Sums of squares for a spin-½ chain with XIZ, ZIX, XX, XZ and ZX terms

Each site n ∈ ℤ has a spin ½, with Pauli matrices Xₙ, Yₙ, Zₙ, and

H = Σₙ [−XₙZₙ₊₂ − ZₙXₙ₊₂ − 1.5 XₙXₙ₊₁ − 0.5 (XₙZₙ₊₁ + ZₙXₙ₊₁)].

Bound the ground-state energy per site, e, by writing H as a constant plus squares.

Bounds are rounded outwards (lower ones down, upper ones up). Gaps come from the printed numbers.

Term by term, e ≥ −4.5. Anticommuting terms do better, with a term shared among its translates where that helps: (−0.25X₁Z₂ − 0.25X₂Z₃)² = 0.125, (−0.5X₁Z₃ − 0.5X₃Z₅)² = 0.5 and (−1.5X₁X₂ − 0.5Z₁X₂ − Z₂X₄)² = 3.5, so e ≥ −√0.125 − √0.5 − √3.5 ≥ −2.932.

A square A†A has a nonnegative mean, and a Pauli string's lies in [−1, 1]. Write ≃ for equality once summed over translates.
A = 8X₁Z₃ − 5Y₁Y₃ − 6Z₃X₅ has A†A = 125 − 80Z₁X₃ − 96X₁X₅.
B = 10 − 6X₃X₄ − 4X₃Z₄ − 4X₁Z₃ − 3Z₃X₅ has B†B = 177 − 120X₃X₄ − 80X₃Z₄ − 80X₁Z₃ − 60Z₃X₅ + 24X₁X₅ ≃ 177 − 120X₁X₂ − 80X₁Z₂ − 80X₁Z₃ − 60Z₁X₃ + 24X₁X₅.
C = 10 − 6X₂X₃ − 4Z₂X₃ − 4X₁Z₃ − 3Z₃X₅ has C†C = 177 − 120X₂X₃ − 80Z₂X₃ − 80X₁Z₃ − 60Z₃X₅ + 24X₁X₅ ≃ 177 − 120X₁X₂ − 80Z₁X₂ − 80X₁Z₃ − 60Z₁X₃ + 24X₁X₅.
The summand of H is then ≃ 0.003125 A†A + 0.00625 B†B + 0.00625 C†C − 2.603125, so e ≥ −2.603125.

Matrix-product states of bond dimension χ give e ≤ −2.453 (χ = 2) and −2.4805 (χ = 4 to 32). From its unrounded means, the best has ⟨A†A⟩ = 18.39, ⟨B†B⟩ = 5.2 and ⟨C†C⟩ = 5.2. With their weights these contribute 0.057 + 0.033 + 0.033 = 0.123, which up to rounding is its excess over −2.603125. The best product state found has −2.4271, which puts the correlation energy at about 0.0534. Gaps to −2.4805 below are fractions of that.

A semidefinite program finds the best squares built from all strings, of limited length, in a window of sites, with leftover terms of H bounded by their size:

most factors | most sites spanned | window | strings | e ≥ | gap | time
1 | 1 | 4 | 13 | −3.361 | 16× | 0.01 s
1 | 1 | 12 | 37 | −3.361 | 16× | 0.02 s
2 | 2 | 4 | 40 | −2.692 | 396% | 0.01 s
2 | 2 | 10 | 112 | −2.589 | 203% | 0.1 s
2 | 3 | 6 | 100 | −2.508 | 51% | 0.09 s
3 | 3 | 4 | 112 | −2.692 | 396% | 0.05 s
3 | 3 | 6 | 208 | −2.491 | 20% | 0.5 s
2 | 3 | 10 | 184 | −2.498 | 33% | 0.7 s
3 | 3 | 8 | 304 | −2.4855 | 9.4% | 3 s
3 | 4 | 6 | 397 | −2.4864 | 11% | 2 s

So −2.4855 ≤ e ≤ −2.4805. The lower bound comes from the row (3, 3, 8), by a separate certificate that is not printed.

uncertified mean | best row's optimum | trial state
XₙZₙ₊₂ | 0.512 | 0.503
ZₙXₙ₊₂ | 0.512 | 0.503
XₙXₙ₊₁ | 0.682 | 0.689
XₙZₙ₊₁ | 0.440 | 0.441
ZₙXₙ₊₁ | 0.440 | 0.441
XₙXₙ₊₄ | 0.694 | 0.691